Testing six moments of two boson modes

The a are boson annihilation operators. Does any state have these means?
  (a) ⟨a₁a₂⟩ = 0.48, ⟨a₁²a₂⟩ = −0.2, ⟨a₁†a₁⟩ = 1.06, ⟨a₂†a₂⟩ = 0.72, ⟨a₁†a₁²⟩ = 1.04, ⟨a₁†²a₁²⟩ = 1.26
  (b) ⟨a₁a₂⟩ = −0.05, ⟨a₁²a₂⟩ = 0, ⟨a₁†a₁⟩ = 0.9, ⟨a₂†a₂⟩ = 0.9, ⟨a₁†a₁²⟩ = 0.2, ⟨a₁†²a₁²⟩ = 0.8
  (c) ⟨a₁a₂⟩ = −0.1, ⟨a₁²a₂⟩ = 0.7, ⟨a₁†a₁⟩ = 0.7, ⟨a₂†a₂⟩ = 1.2, ⟨a₁†a₁²⟩ = −0.3, ⟨a₁†²a₁²⟩ = 0.3
  (d) ⟨a₁a₂⟩ = 0.42, ⟨a₁²a₂⟩ = −0.6, ⟨a₁†a₁⟩ = 0.48, ⟨a₂†a₂⟩ = 1.22, ⟨a₁†a₁²⟩ = 0.16, ⟨a₁†²a₁²⟩ = 0.26

(a) For A = x₁·a₁ + x₂·a₂† + x₃·a₁² with real x, every state has ⟨A†A⟩ = xᵀMx ≥ 0. Here Mᵢⱼ is the real part of ⟨Oᵢ†Oⱼ⟩, for the operators O in A. The given means are real, so the adjoint of each operator has the same mean:
  M₁₁ = ⟨a₁†a₁⟩; M₁₂ = ⟨a₁a₂⟩; M₁₃ = ⟨a₁†a₁²⟩
  M₂₂ = 1 + ⟨a₂†a₂⟩; M₂₃ = ⟨a₁²a₂⟩
  M₃₃ = ⟨a₁†²a₁²⟩
With the given numbers, M = [[1.06, 0.48, 1.04], [0.48, 1.72, −0.2], [1.04, −0.2, 1.26]]. No principal 2 × 2 minor is negative. Completing squares,
  50xᵀMx = (2/43)(12x₁ + 43x₂ − 5x₃)² + (1/85613)(1991x₁ + 2356x₃)² − (5969/1991)x₃².

The squared forms are independent, so a negative coefficient makes xᵀMx negative for some x, and no state has these means. For example, A = 2a₁ − a₂† − 2a₁² demands 1 − 4⟨a₁a₂⟩ + 4⟨a₁†a₁⟩ + ⟨a₂†a₂⟩ + 4⟨a₁²a₂⟩ − 8⟨a₁†a₁²⟩ + 4⟨a₁†²a₁²⟩ ≥ 0, but 1 − 4·0.48 + 4·1.06 + 0.72 + 4·(−0.2) − 8·1.04 + 4·1.26 = −0.04.

(b) With the given numbers, M = [[0.9, −0.05, 0.2], [−0.05, 1.9, 0], [0.2, 0, 0.8]]. Completing squares,
  20xᵀMx = (x₁ + 4x₃)² + (1/17)(17x₁ − x₂)² + (645/17)x₂².

No square has a negative coefficient, which proves nothing by itself. But the means are those of (1 + a₁† − a₂† − a₁†a₂† + 2a₁†² + 2a₂†²)|0⟩, of squared norm 20.

(c) With the given numbers, M = [[0.7, −0.1, −0.3], [−0.1, 2.2, 0.7], [−0.3, 0.7, 0.3]]. Completing squares,
  10xᵀMx = (1/3)(−3x₁ + 7x₂ + 3x₃)² + (2x₁ + 3x₂)² − (10/3)x₂².

No state has these means: A = a₁ − a₂† + 3a₁² demands 1 − 2⟨a₁a₂⟩ + ⟨a₁†a₁⟩ + ⟨a₂†a₂⟩ − 6⟨a₁²a₂⟩ + 6⟨a₁†a₁²⟩ + 9⟨a₁†²a₁²⟩ ≥ 0, but 1 − 2·(−0.1) + 0.7 + 1.2 − 6·0.7 + 6·(−0.3) + 9·0.3 = −0.2.

(d) With the given numbers, M = [[0.48, 0.42, 0.16], [0.42, 2.22, −0.6], [0.16, −0.6, 0.26]]. Completing squares,
  50xᵀMx = (1/13)(8x₁ − 30x₂ + 13x₃)² + (3/2353)(171x₁ + 181x₂)² − (3295/181)x₁².

No state has these means: A = a₁ − a₂† − 2a₁² demands 1 − 2⟨a₁a₂⟩ + ⟨a₁†a₁⟩ + ⟨a₂†a₂⟩ + 4⟨a₁²a₂⟩ − 4⟨a₁†a₁²⟩ + 4⟨a₁†²a₁²⟩ ≥ 0, but 1 − 2·0.42 + 0.48 + 1.22 + 4·(−0.6) − 4·0.16 + 4·0.26 = −0.14.